Driven two-mode Jaynes–Cummings model with a Kerr term: lowest level of a sector

A doublet (σz = ±1, σ₊ = σ₋† = |↑⟩⟨↓|) couples to untruncated oscillators a and b. In units of a's quantum,
H = a†a + 0.5b†b + 0.5σz + 0.1a†²a² + 0.2(abσ₊ + a†b†σ₋) + (σ₊ + σ₋).
Enclose the lowest energy E among the states that H connects to |0,0,↓⟩ (no quanta in a, none in b).

Bounds, which may include a small safety margin, are rounded outwards (lower ones down, upper ones up). Gaps, misses and percentage errors come from the printed numbers.

abσ₊ annihilates |0,0,↓⟩, and σ₊ and a†b†σ₋ alternately generate |0,0,↓⟩, |0,0,↑⟩, |1,1,↓⟩, |1,1,↑⟩, |2,2,↓⟩, …. In this chain d(n) = ⟨n|H|n⟩ and β(n) = ⟨n−1|H|n⟩², counting sites from 0.
|j,j,↓⟩: d(2j) = j + 0.5j − 0.5 + 0.1j(j−1) = 0.1j² + 1.4j − 0.5, β(2j) = 0.04j².
|j,j,↑⟩: d(2j+1) = j + 0.5j + 0.5 + 0.1j(j−1) = 0.1j² + 1.4j + 0.5, β(2j+1) = 1.
Thus d = −0.5, 0.5, 1, 2, 2.7, 3.7, 4.6, 5.6, … and β = 0, 1, 0.04, 1, 0.16, 1, 0.36, 1, ….

For any weight q > 0, a link can lower the energy by at most qψ(n)² + (β/q)ψ(n−1)², by a completed square. So H ≥ diag R, with R(n) = d(n) − q(n) − β(n+1)/q(n+1) and q(0) = 0. The weights q(2j) = 1.25j and q(2j+1) = 1.6 give
R(2j) = 0.1j² + 1.4j − 0.5 − 1.25j − 0.625 = 0.1j² + 0.15j − 1.125,
R(2j+1) = 0.1j² + 1.4j + 0.5 − 1.6 − 0.032(j+1) = 0.1j² + 1.368j − 1.132.
So R = −1.125, −1.132, −0.875, 0.336, −0.425, … and E ≥ R(1) = −1.132.

Now keep sites 0 to 3 exact. For the tail, q(2j) = 1.6j and q(2j+1) = 2.5 give
R(2j) = 0.1j² + 1.4j − 0.5 − 1.6j − 0.4 = 0.1j² − 0.2j − 0.9,
R(2j+1) = 0.1j² + 1.4j + 0.5 − 2.5 − 0.025(j+1) = 0.1j² + 1.375j − 2.025.
Beyond site 3, R(n) ≥ R(4) = −0.9 ≥ x = −1.126, so there the pivots of H − x, eliminated inwards by p(n) = d(n) − x − β(n+1)/p(n+1), are at least q(n). From q(4) = 3.2, rounding down:
p(3): 3.126 − 0.16/3.2 → 3.076
p(2): 2.126 − 1/3.076 → 1.8
p(1): 1.626 − 0.04/1.8 → 1.603
p(0): 0.626 − 1/1.603 → 0.002
All are positive, so E ≥ −1.126. The state ψ = (50, −31, 3, −1) has Σψ² = 3471 and Σdψ² = −1250 + 480.5 + 9 + 2 = −758.5, and the links subtract 2(1550√1 + 93√0.04 + 3√1) ≥ 3143.2, so ⟨H⟩ ≤ (−758.5 − 3143.2)/3471 ≤ −1.124.

The coupling lowers the level by S = d(0) − E ≈ 0.624. Each row is a separate certificate, whose pivots keep more digits than the worked ones.
last site kept | lower (pivots) | upper (chain cut there) | gap/S | time
1 | −1.1251 | −1.1180 | 0.011 | 3 ms
2 | −1.1245 | −1.1232 | 0.0021 | 3 ms
3 | −1.124225 | −1.124206 | 3.0e-5 | 2 ms
4 | −1.1242230 | −1.1242211 | 3.0e-6 | 2 ms
5 | −1.124222015 | −1.124222000 | 2.4e-8 | 3 ms

The bound −1.132 misses by 1.2% of S, of which 83% is ⟨R⟩ − R(1) and 17% the dropped squares. Uncertified, ⟨a†a⟩ ≈ 0.00382, ⟨b†b⟩ ≈ 0.00382 and ⟨σz⟩ ≈ −0.441.

Second-order perturbation theory about site 0 gives −0.5 − 1/1 ≈ −1.500, which is too low by 60% of S. Fourth order adds (1/1²)(1/1 − 0.04/1.5) ≈ 0.973, and the sum, −0.527, is too high by 96% of S.

With the couplings scaled by λ, new round weights, and the miss and S taken from each row's upper bound:
λ | bound from the least R | E | its miss/S
0.25 | −0.56250 | [−0.55911, −0.55910] | 5.8%
0.5 | −0.7500 | [−0.7081, −0.7080] | 20%
1.5 | −1.6250 | [−1.5971, −1.5970] | 2.6%
2 | −2.1280 | [−2.0912, −2.0911] | 2.3%
3 | −3.500 | [−3.110, −3.109] | 15%